Quantum Max Cut on a graph with 6 vertices and 10 edges, with weights

On 6 qubits, hᵢⱼ = (1 − SWAPᵢⱼ)/2 projects on a singlet. Bound the top eigenvalue λ of Σ w hᵢⱼ over the 10 edges:
w = 2 on 1–2, 1–3, 2–3, 3–6, 4–6
w = 1 on 2–4, 2–5, 3–4, 4–5, 5–6

Bounds are rounded outwards (lower ones down, upper ones up). Percentages come from the printed bounds, and the share of λ that the matching achieves is rounded down.

Any state's score bounds λ from below. A maximum cut, {1,2,6} | {3,4,5}, misses 1–2, 3–4, 4–5, and scores 11/2 as a product state. Singlets on the matching 1–2, 3–6, 4–5 leave 1/4 on the other edges, and score 5 + 10/4 = 7.5.

From above, a star of d edges has Σh ≤ (d+1)/2, so the positive parts of 2⟨h⟩ − 1 form a fractional matching. Its dual, yᵢ + yⱼ ≥ w with y = 1 on {1,2,3,4,6} (0 elsewhere), gives λ ≤ (15 + 5)/2 = 10.

Squares of Hermitian operators are nonnegative, and expand by h² = h and {hᵢⱼ, hᵢₖ} = (hᵢⱼ + hᵢₖ − hⱼₖ)/2.
  (2 − (h₃₆ + h₄₆ + h₅₆))² = 4 − 2(h₃₆ + h₄₆ + h₅₆) − 0.5(h₃₄ + h₃₅ + h₄₅), weight 30
  (9 − 5(h₃₆ + h₄₆) − 3h₅₆)² = 81 − 45(h₃₆ + h₄₆) − 30h₅₆ − 12.5h₃₄ − 7.5(h₃₅ + h₄₅), weight 6
  (3 − 2(h₁₂ + h₁₃ + h₂₃))² = 9 − 6(h₁₂ + h₁₃ + h₂₃), weight 80
  (3 − 2(h₂₄ + h₂₅ + h₄₅))² = 9 − 6(h₂₄ + h₂₅ + h₄₅), weight 40
  (3 − 2(h₃₄ + h₃₆ + h₄₆))² = 9 − 6(h₃₄ + h₃₆ + h₄₆), weight 25
The weighted sum is ≥ 0, with constant 30×4 + 6×81 + 80×9 + 40×9 + 25×9 = 1911. Dropping non-edges, each coefficient of −h should reach 240w:
  1–2: 80×6 = 480
  1–3: 80×6 = 480
  2–3: 80×6 = 480
  2–4: 40×6 = 240
  2–5: 40×6 = 240
  3–4: 30×0.5 + 6×12.5 + 25×6 = 240
  3–6: 30×2 + 6×45 + 25×6 = 480
  4–5: 30×0.5 + 6×7.5 + 40×6 = 300
  4–6: 30×2 + 6×45 + 25×6 = 480
  5–6: 30×2 + 6×30 = 240
So λ ≤ 1911/240 = 7.9625.

Diagonalization certifies 7.69555 ≤ λ ≤ 7.69556. Measured from the lower end, the stars are 30% off and these squares 3.5%. At level k of a hierarchy, a semidefinite program finds the best sum of squares of degree-k polynomials in Paulis or swaps:
  Pauli level 1 (15 moments): λ ≤ 9.7990, 27% off
  swap level 1 (60 moments): λ ≤ 7.7474, 0.67% off
  Pauli level 2 (60 moments): λ ≤ 7.6980, 0.032% off
  swap level 2 (75 moments, 0.2 s): λ ≤ 7.69556, <0.001% off

Uncertified ⟨h⟩ at swap level 1 (in brackets, the top eigenstate): 0.33 (0.15) on 1–2, 0.84 (0.96) on 1–3, 0.31 (0.37) on 2–3, 0.57 (0.59) on 2–4, 0.77 (0.86) on 2–5, 0.16 (0.17) on 3–4, 0.51 (0.39) on 3–6, 0.16 (0.04) on 4–5, 0.80 (0.87) on 4–6, 0.50 (0.55) on 5–6. The relaxation puts 4.029 on the 10 pairs within {1,2,3,4,6}, where a total spin ≥ 1/2 allows (5 − 1)(5 + 3)/8 = 4. That constraint alone gives 7.7449, closing 5% of the gap.

Total spin 3 scores 0. For each lower total spin S, the top eigenvalue, and its bound from swap level 1 with ⟨hS²⟩ = S(S+1)⟨h⟩ imposed:
  S = 2, irrep [5,1], dimension 6 − 1 = 5: 4.711; bound 4.711
  S = 1, irrep [4,2], dimension 15 − 6 = 9: 7.321; bound 7.328
  S = 0, irrep [3,3], dimension 20 − 15 = 5: x/2 ≈ 7.696, where x³ − 34x² + 361x − 1148 = 0; bound 7.703
Only S = 0 has a bound reaching λ.

By the printed squares alone, the matching achieves 7.5/7.9625 ≥ 94.1% of λ.